Electron capture from hydrogen (n = 1) into Fe²⁵⁺ (n = 15)

An electron in ℝ³ has H = −½Δ − 26/r_A − 1/r_B in atomic units, with A and B fixed R apart. In ξ = (r_A+r_B)/R and η = (r_B−r_A)/R, the level 15tσ of FeH²⁶⁺ has axial angular momentum m = 0, no node in ξ and 14 nodes in η, and 16uσ has one more in η (the names are those of the united atom). How close do their energies E come for 20 ≤ R ≤ 27?

Bounds are rounded outwards (lower ones down, upper ones up). Percentages and the tables' bounds on the gap come from the printed numbers.

A's n = 15 parabolic state with n₁ = 0, n₂ = 14 has E ≈ −1.502 − 1/R − 315/(26R²) − 158.4/R³, and B's n = 1 state with n₂ = 0 has E ≈ −1/2 − 26/R. To order 1/R these uncertified curves meet at 25/(451/450) = 24.9, and with all their terms at 24.2. Their combinations have 14 + 0 = 14 or 15 nodes in η.

With E = −2p²/R², 2r_Ar_B(H−E) is the sum of X = −∂(ξ²−1)∂ + p²(ξ²−1) − 27Rξ on ξ > 1 and Y = −∂(1−η²)∂ + p²(1−η²) − 25Rη on |η| < 1. Both levels use X's lowest eigenvalue α, with Y's 15th or 16th β. Those never coincide, so 15tσ and 16uσ can't cross. As α + β grows with p and vanishes at a level, the level is above a trial energy exactly when α + β > 0 there. On Laguerre and Legendre series, X and Y are diagonal plus a sum of squares. Dropping the squares beyond a cut gives exact floors under α and β, and zeroing the coefficients beyond it gives ceilings.
At R = 23.9 and p = 21.33, 15tσ has α ≤ −620.2 and β ≤ 619.8, so α + β ≤ −0.4, and 16uσ has α ≥ −620.29 and β ≥ 620.49, so α + β ≥ 0.2. In Y, 455.0(1−η²) − 597.5η crests at η = −0.66 with the value 651.2, 31.4 above 15tσ's β ≈ 619.8, so the electron has to tunnel from B to A.

At 23.9, cuts at N Laguerre and L Legendre terms give:
N | L | 15tσ | 16uσ | apart by at least | time
3 | 27 | [−4.65, −1.50] | [−3.66, −1.35] | overlap | 30 ms
3 | 30 | [−3.29, −1.59] | [−2.72, −1.45] | overlap | 30 ms
3 | 33 | [−2.10, −1.59] | [−1.83, −1.54] | overlap | 30 ms
4 | 36 | [−1.620, −1.594] | [−1.594, −1.583] | overlap | 40 ms
4 | 39 | [−1.5978, −1.5963] | [−1.5917, −1.5903] | 0.0046 | 40 ms
5 | 42 | [−1.59658, −1.59655] | [−1.59058, −1.59056] | 0.00597 | 40 ms

From 20 to 27 the two trade places. The last column has each one's probability (uncertified) of being on B's side of the crest in Y's potential.
R | 15tσ | 16uσ | gap ≤ | on B
20 | [−1.81, −1.80] | [−1.65, −1.64] | 0.17 | 0.88, 0.06
23.5 | [−1.613, −1.612] | [−1.597, −1.596] | 0.017 | 0.93, 0.07
23.75 | [−1.6018, −1.6017] | [−1.5938, −1.5937] | 0.0081 | 0.78, 0.21
23.9 | [−1.596561, −1.596560] | [−1.590564, −1.590563] | 0.00600 | 0.42, 0.58
24 | [−1.5945, −1.5944] | [−1.5872, −1.5871] | 0.0074 | 0.18, 0.82
24.3 | [−1.591, −1.590] | [−1.575, −1.574] | 0.017 | 0.02, 0.97
27 | [−1.58, −1.57] | [−1.47, −1.46] | 0.12 | <0.01, >0.99

A table says nothing between its rows, but the product RE falls as R grows, by the virial theorem. So on a stretch [x, y] the gap is at least (y × 16uσ's floor at y − x × 15tσ's ceiling at x)/y. For instance,
on [25.5, 27], (25.5×1.58 − 27×1.47)/27 ≥ 0.0222;
on [24.72, 25.5], (24.72×1.587 − 25.5×1.524)/25.5 ≥ 0.0144;
on [24.34, 24.72], (24.34×1.59 − 24.72×1.557)/24.72 ≥ 0.00855;
on [23.936, 23.983], (23.936×1.5956 − 23.983×1.5879)/23.983 ≥ 0.00457;
on [23.896, 23.936], (23.896×1.5966 − 23.936×1.5895)/23.936 ≥ 0.00443;
on [23.856, 23.896], (23.856×1.5978 − 23.896×1.5907)/23.896 ≥ 0.00442;
on [20.8, 22.57], (20.8×1.759 − 22.57×1.608)/22.57 ≥ 0.0130;
on [20, 20.8], (20×1.8 − 20.8×1.64)/20.8 ≥ 0.0907.
16 stretches prove a gap of at least 0.00400, 27 stretches (1.2 s) prove 0.00550, and 55 stretches (2.6 s) prove 0.00590. So the least gap is in [0.00590, 0.00600], which fixes it to 1.7%; its top end is 1.2% of hydrogen's n = 1 binding energy.

The slopes of the two series differ by 25/R² − 24.2/R³ − 475/R⁴ = 0.0405 at R = 23.9. With that, Landau–Zener theory (no bound) gives even odds of capture in one passage at the radial speed π(0.00600)²/(2 ln 2 × 0.0405) = 0.0020.